Sturmian bounds for Li₂He₂H₄¹³⁺ as a piece of the square lattice

Nuclei 1–8, of charges 3, 1, 2, 1, 1, 2, 1, 3, are fixed in the xy plane at (0,0), (1,0), (1,1), (1,2), (2,1), (2,2), (3,2) and (3,3), in units of 0.5. An electron in ℝ³, at distances r₁, …, r₈ from them, has H = −½Δ − 3/r₁ − 1/r₂ − 2/r₃ − 1/r₄ − 1/r₅ − 2/r₆ − 1/r₇ − 3/r₈ in atomic units. We enclose its ground energy E.

Bounds are rounded outwards (lower ones down, upper ones up), and the ratios Mv/v up for E's lower bound and down for its upper one. Gaps and percentages of −E come from the printed bounds.

The point group C₂v makes the sites within {1,8}, {2,7} and {3,6} equivalent. The table gives the distances Rᵢⱼ, the potential of the other charges Zⱼ, and ⟨H⟩ (rounded up) in each nucleus's own 1s orbital. Distances, overlaps and matrices are shown rounded, but used unrounded.
site | to 1 | to 2 | to 3 | to 4 | to 5 | to 6 | to 7 | to 8 | Σ Zⱼ/Rᵢⱼ | 1s energy
1 | 0 | 0.5 | 0.707 | 1.12 | 1.12 | 1.41 | 1.80 | 2.12 | 10.0 | −14.1
2 | 0.5 | 0 | 0.5 | 1 | 0.707 | 1.12 | 1.41 | 1.80 | 16.6 | −10.0
3 | 0.707 | 0.5 | 0 | 0.5 | 0.5 | 0.707 | 1.12 | 1.41 | 16.1 | −15.3
4 | 1.12 | 1 | 0.5 | 0 | 0.707 | 0.5 | 1 | 1.12 | 16.8 | −10.5
5 | 1.12 | 0.707 | 0.5 | 0.707 | 0 | 0.5 | 0.707 | 1.12 | 17.6 | −10.7
Site 3 gives E ≤ −15.3, and merging all 14 units of charge gives E ≥ −98.

In the inner product of −½Δ + k²/2, k/rᵢ = Σₙ Pᵢₙ/n, where Pᵢₙ projects on the n² Sturmians of shell n about site i (hydrogen orbitals, all with exponent k). So H ≥ −k²/2 exactly when K = Σ ZᵢPᵢₙ/n is at most k (Birman–Schwinger). Past shell N, replacing 1/n by 1/(N+1) raises K and gives a lower bound on E, while replacing it by 0 gives an upper bound. As Σₙ Pᵢₙ = 1, either leaves a finite matrix.

For N = 1, K ≤ 7 + ½Σ ZᵢPᵢ₁, and that sum's nonzero eigenvalues are those of Mᵢⱼ = S(Rᵢⱼ)Zⱼ, with the overlap S(R) = (1+kR)e^(−kR). For a positive v, the top one lies between the least and greatest (Mv)ᵢ/vᵢ (Collatz–Wielandt). At k = 8.6, S(0.5) = 0.072, S(0.707) = 0.016, S(1) = 0.0018, S(1.12) = 0.00071 and the rest are under 0.0005. Here are M, with its columns summed over equivalent sites, and a v:
M | 1,8 | 2,7 | 3,6 | 4 | 5 | v | Mv/v
1 | 3.000 | 0.072 | 0.033 | 0.001 | 0.001 | 1 | 3.106
2 | 0.216 | 1.000 | 0.145 | 0.002 | 0.016 | 1 | 1.380
3 | 0.049 | 0.073 | 2.032 | 0.072 | 0.072 | 1 | 2.298
4 | 0.004 | 0.004 | 0.288 | 1 | 0.016 | 1 | 1.312
5 | 0.004 | 0.032 | 0.288 | 0.016 | 1 | 1 | 1.341
So K ≤ 7 + 3.106/2 ≤ 8.6, and E ≥ −36.98.
For the upper bound, K ≥ Σ ZᵢPᵢ₁. At k = 4, S(0.5) = 0.406, S(0.707) = 0.226, S(1) = 0.092, S(1.12) = 0.063, S(1.41) = 0.023, S(1.80) = 0.0061 and S(2.12) = 0.0020. Here are M, with its columns summed over equivalent sites, and a v:
M | 1,8 | 2,7 | 3,6 | 4 | 5 | v | Mv/v
1 | 3.006 | 0.412 | 0.499 | 0.063 | 0.063 | 7 | 4.036
2 | 1.236 | 1.023 | 0.937 | 0.092 | 0.226 | 6 | 4.032
3 | 0.749 | 0.469 | 2.453 | 0.406 | 0.406 | 8 | 4.067
4 | 0.375 | 0.183 | 1.624 | 1 | 0.226 | 6 | 4.012
5 | 0.375 | 0.453 | 1.624 | 0.226 | 1 | 6 | 4.281
So K reaches 4.012 ≥ 4, and E ≤ −8.

More shells, with k tuned, give these bounds in interval arithmetic. Only functions invariant under C₂v are needed, as the ground state is positive.
N | functions | tail 14/(N+1) | lower | upper | gap/(−E) | time
1 | 5 | 7 | −36.2 | −8.1 | 158% | 60 ms
2 | 18 | 14/3 | −23.0 | −11.7 | 63% | 50 ms
3 | 44 | 7/2 | −19.4 | −14.5 | 27% | 50 ms
4 | 86 | 14/5 | −18.4 | −16.2 | 12% | 60 ms
6 | 236 | 2 | −17.95 | −17.55 | 2.2% | 0.2 s
8 | 500 | 14/9 | −17.89 | −17.76 | 0.73% | 0.7 s
12 | 1498 | 14/13 | −17.862 | −17.831 | 0.17% | 5.5 s
13 | 1869 | 1 | −17.860 | −17.835 | 0.14% | 7.3 s
From N = 8 to 13 the gap falls like N^−3.4. The upper bound passes site 3's −15.3 by N = 4. An uncertified Ritz calculation in 416 Gaussians gives −17.851.

A cut only misprices the weight beyond it. Here, uncertified, are the N = 13 trial state's weights ⟨Pᵢₙ⟩ in percent, the Gaussians' ⟨1/rᵢ⟩ = −∂E/∂Zᵢ, and the same derivative of the N = 2 lower bound.
site | n=1 | 2 | 3 | 4 | 5 | 6 | n>6 | ⟨1/rᵢ⟩ | at N=2
1 | 5.0 | 10.3 | 19.6 | 24.2 | 19.1 | 10.9 | 10.9 | 1.11 | 3.90
2 | 8.5 | 22.9 | 27.6 | 21.0 | 10.9 | 4.7 | 4.4 | 1.41 | 2.36
3 | 33.8 | 32.2 | 20.5 | 8.0 | 3.3 | 0.7 | 1.5 | 2.22 | 2.31
4 | 17.3 | 40.7 | 29.9 | 8.2 | 2.0 | 0.6 | 1.3 | 1.87 | 2.12
5 | 22.6 | 43.0 | 25.3 | 6.0 | 1.3 | 0.6 | 1.2 | 2.03 | 2.13
So ⟨−½Δ⟩ ≈ −17.85 + 6×1.11 + 2×1.41 + 4×2.22 + 1.87 + 2.03 ≈ 4.4. Cutting only some sites from 8 shells to 2 drops the lower bound from −17.89 to −20.19 for {1,8} (13% of −E), −18.30 for {2,7} (2.3%), −18.25 for {3,6} (2.0%), −17.96 for {4} (0.39%) and −17.94 for {5} (0.28%).

Multiplying every length by t, at N = 8, with the nuclear repulsion U ≥ 95.94/t:
t | E | gap/(−E) | E + U at least
0.25 | [−44.942, −44.895] | 0.10% | 338
0.5 | [−29.311, −29.247] | 0.22% | 162
0.75 | [−22.097, −22.009] | 0.40% | 105
1 | [−17.89, −17.76] | 0.73% | 78.0
1.25 | [−15.12, −14.95] | 1.1% | 61.6
1.5 | [−13.16, −12.93] | 1.8% | 50.8
2 | [−10.68, −10.18] | 4.9% | 37.2
E rises with t (Lieb–Simon), so each row's lower bound holds out to the next, starting from −98 at t = 0. That keeps E + U above Li²⁺'s −4.5 for all t ≤ 2.